The spin of four strongly repelling electrons on a triakis tetrahedron

The eight sites have one orbital each, and the 18 bonds are 1–2–3–4, 1–3, 1–4, 1–5, 1–6, 1–7, 2–4, 2–5, 2–6, 2–8, 3–5, 3–7, 3–8, 4–6, 4–7 and 4–8. The Hamiltonian is H = −t Σ hᵢⱼ + U Σ nᵢ↑nᵢ↓, where hᵢⱼ = Σσ (c†ᵢσ cⱼσ + h.c.) hops along a bond. Here t = −1, so energies are in units of |t|.

This finite Hubbard model holds four electrons, and E(S) is its lowest energy with total spin S. Which spin does the ground state have at large U, and from which U on can that be proved?

Each U that suffices for the proof is rounded up, and any U up to which a trial state wins is rounded down. Ratios come from the printed numbers.

The one-electron levels are −1.85410, −1.61803 (three times), 0.61803 (three times) and 4.85410. The fully polarized state fills the lowest four, for an energy of −6.7082 at any U. Let T be the hopping, P project on states with no doubly occupied site, and Q = 1 − P. At U = ∞ only PTP is left.

S | multiplets in P | in Q | lowest of T | lowest of PTP
0 | 140 | 196 | −6.9443 | −5.9758
1 | 210 | 168 | −6.9443 | −6.1340
2 | 70 | 0 | −6.7082 | −6.7082

The quintet wins at U = ∞, and since that state feels no repulsion, its energy E* ≈ −6.7082 is an upper bound at every U. For another spin, let γ be the height of PTP above E*, and κ the depth of T below E*, so that Q(H − E*)Q ≥ U − κ. With B = QTP, the Schur complement shows that this spin lies above E* once U > κ + ‖B(PTP − E*)⁻¹B†‖, and more crudely once U > κ + ‖B‖²/γ. For S = 0 the crude value is about 0.2361 + 28.46/0.7324. Keeping all of QHQ gives the exact U at which the spin passes E*. Each value is rounded up and verified (0.1 s in all), and covers every larger U.

S | κ | γ | ‖B‖² | U that suffices: crude | with the resolvent | with all of QHQ
0 | 0.2361 | 0.7324 | 28.46 | 39.1 | 4.89 | 0.92
1 | 0.2361 | 0.5742 | 23.80 | 41.7 | 4.59 | 0.89

So the ground state is a quintet for every U ≥ 0.92. The crude test asks for 45 times that, and the resolvent for 5.3 times. The limit is set by S = 0, although S = 1 comes closer at U = ∞. A trial state with S = 0 beats E* at U = 0.91 and below. Uncertified values of E(S) − E*, for the spins that depend on U, are:

U | S = 0 | S = 1
0.5 | −0.090 | −0.085
1 | 0.016 | 0.020
2 | 0.161 | 0.147
5 | 0.374 | 0.314
10 | 0.511 | 0.416

Other electron numbers N < 8 go the same way.

N | E* | other S | κ | γ | ‖B‖² | U with the resolvent | with all of QHQ
2 | −3.4721 (S = 1) | 0 | 0.2361 | 0.0842 | 20.49 | 10.6 | 6.89
3 | −5.0902 (S = 3/2) | 1/2 | 0.2360 | 0.2602 | 22.52 | 5.18 | 1.59
5 | −6.4809 (S = 3/2) | 1/2 | 2.0814 | 0.5530 | 29.25 | 15.7 | 10.8
5 | the same | 5/2 | −0.3907 | 0.3907 | 0.00 | 0 | 0
6 | −5.9043 (S = 0) | 1 | 4.2760 | 0.1733 | 29.80 | 46.5 | 40.3
6 | the same | 2 | 2.0400 | 0.2300 | 23.65 | 20.2 | 16
6 | the same | 3 | −0.4322 | 0.4322 | 0.00 | 0 | 0
7 | −4.8541 (S = 7/2) | 1/2 | 6.9443 | 0.7873 | 32.22 | 27.1 | 18.8
7 | the same | 3/2 | 4.7082 | 0.4252 | 28.12 | 27.8 | 21.6
7 | the same | 5/2 | 2.4721 | 0.2088 | 20.05 | 26.7 | 22.6